Quantum bond vibrations in a C₁₂H₁₂ skeleton with one six-membered ring

In a Su–Schrieffer–Heeger model without Coulomb terms, 12 π electrons in all, each of spin ½, move on 12 carbon atoms, bonded along 1–2–3–4–5–6–7–8–3, 6–9–10–11–12. The one-electron matrix h has −t on each of the 12 bonds, and each t is the coordinate of its own untruncated oscillator, with the potential (t − 1)²/κ and the quantum ω. In units of an unstrained bond's hopping, κ = 1 and ω = 0.2. Enclose the ground energy E, counted from the free oscillators' zero-point energy.

Bounds are rounded outwards (lower ones down, upper ones up), and both terms of a bond's energy are rounded so as to lower it. The tables' gaps come from the printed numbers.

At t = 1, det(x + h) = (x − 1)(x + 1)(x² − 2)(x⁸ − 9x⁶ + 23x⁴ − 15x² + 2). The occupied Hückel levels are −2.224, −1.777, −1.414, −1.000, −0.845, −0.423, which before rounding give −15.369. A Lewis structure that doubles 1–2, 3–8, 4–5, 6–7, 9–10, 11–12, at t = 2, gives E ≤ −6·3 = −18.

At any geometry the electrons' energy is at least −tr|X|, with X = h − μ, and tr|X| ≤ tr(A + XA⁻¹X)/2 for every matrix A > 0. That is quadratic in the t's, so H lies above a set of softened harmonic oscillators. For μ = 0 and a diagonal A, each atom adds −A/2. A bond gains −ct², with c the mean of 1/A on its two atoms, and its ground energy is −c/(1 − κc) + (ω/2)(√(1 − κc) − 1).
A = 2.4, as in McClelland's bound, gives E ≥ −12·1.2 − 12(0.7143 + 0.0237) = −23.256. Better, take A = 1.9 on the two atoms with one bond, 2.4 on the eight atoms with two bonds and 2.8 on the two atoms with three bonds:
two bonds of type 1–2: c = 215/456, 1 − κc = 241/456, energy −0.8922 − 0.0274
four bonds of type 2–2: c = 5/12, 1 − κc = 7/12, energy −0.7143 − 0.0237
six bonds of type 2–3: c = 65/168, 1 − κc = 103/168, energy −0.6311 − 0.0217
So E ≥ −(2·1.9 + 8·2.4 + 2·2.8)/2 − 2·0.9196 − 4·0.738 − 6·0.6528 = −23.008.

From above, relaxing the bonds to t = 1 + κp, with p the bond order, moves the levels to −3.56, −2.85, −2.34, −1.69, −1.62, −0.97, at an elastic cost of 5.383. From the unrounded levels, that determinant gives E ≤ −20.665, and mixing in states with one phonon and one electron–hole pair gives E ≤ −20.745 (20 ms). The unrounded levels' HOMO–LUMO gap goes from 0.847 to 1.937. The tables give upper minus lower bound relative to the upper bound's gain over Hückel, here 5.376. The choice A = |X|, with μ at the Fermi level, makes the inequality exact at one geometry. At the relaxed one its diagonal is 1.84, 2.26, 2.44, 2.18, 2.17, 2.46, 2.17, 2.18, 2.13, 2.13, 2.28, 1.81. The first two rows are worked above, and each later bound is a separate certificate with a full matrix A.
A | E ≥ | gap
a number | −23.256 | 47%
by number of bonds | −23.008 | 42%
|X| with every t ≈ 1.64 | −23.120 | 44%
|X| at the relaxed geometry | −21.059 | 5.8%
optimized (4 ms) | −21.053 | 5.7%

At the relaxed geometry the comparison potential touches the true one and is convex, so for classical nuclei that geometry is the global minimum (to 10⁻⁶ in energy). The optimized A leaves frequencies of 0.55, 0.60, 0.61, 0.62, 0.65, 0.68, 0.69, 0.73, 0.75, 0.76, 0.78, 0.79 times ω. Against the determinant it loses 0.388, 1.6% of that in the potential's minimum and 98.4% in zero-point energy, while the phonon admixture gains 0.080. Uncertified:
bonds | Hückel p | relaxed t | mean t in the lower bound
1–2 | 0.90 | 1.95 | 1.93
2–3 | 0.42 | 1.32 | 1.33
3–4, 3–8 | 0.60 | 1.62 | 1.60
4–5, 7–8 | 0.70 | 1.69 | 1.69
5–6, 6–7 | 0.59 | 1.62 | 1.59
6–9 | 0.45 | 1.35 | 1.37
9–10 | 0.80 | 1.88 | 1.85
10–11 | 0.48 | 1.35 | 1.37
11–12 | 0.87 | 1.93 | 1.91

one change | range of relaxed t | E ≥, relaxed A | E ≥, optimized A | E ≤ | gap
ω = 0.03 | as above | −20.725 | −20.725 | −20.678 | 0.89%
ω = 0.3 | as above | −21.256 | −21.242 | −20.780 | 8.5%
ω = 0.5 | as above | −21.649 | −21.611 | −20.845 | 14%
ω = 1 | as above | −22.632 | −22.494 | −20.980 | 27%
κ = 0.1 | 1.04 to 1.09 | −15.947 | −15.946 | −15.902 | 8.3%
κ = 0.2 | 1.08 to 1.18 | −16.521 | −16.520 | −16.436 | 7.9%
κ = 0.3 | 1.12 to 1.28 | −17.093 | −17.091 | −16.971 | 7.5%
κ = 1.2 | 1.37 to 2.14 | −22.188 | −22.181 | −21.832 | 5.4%
κ = 1.5 | 1.43 to 2.44 | −23.880 | −23.872 | −23.471 | 4.9%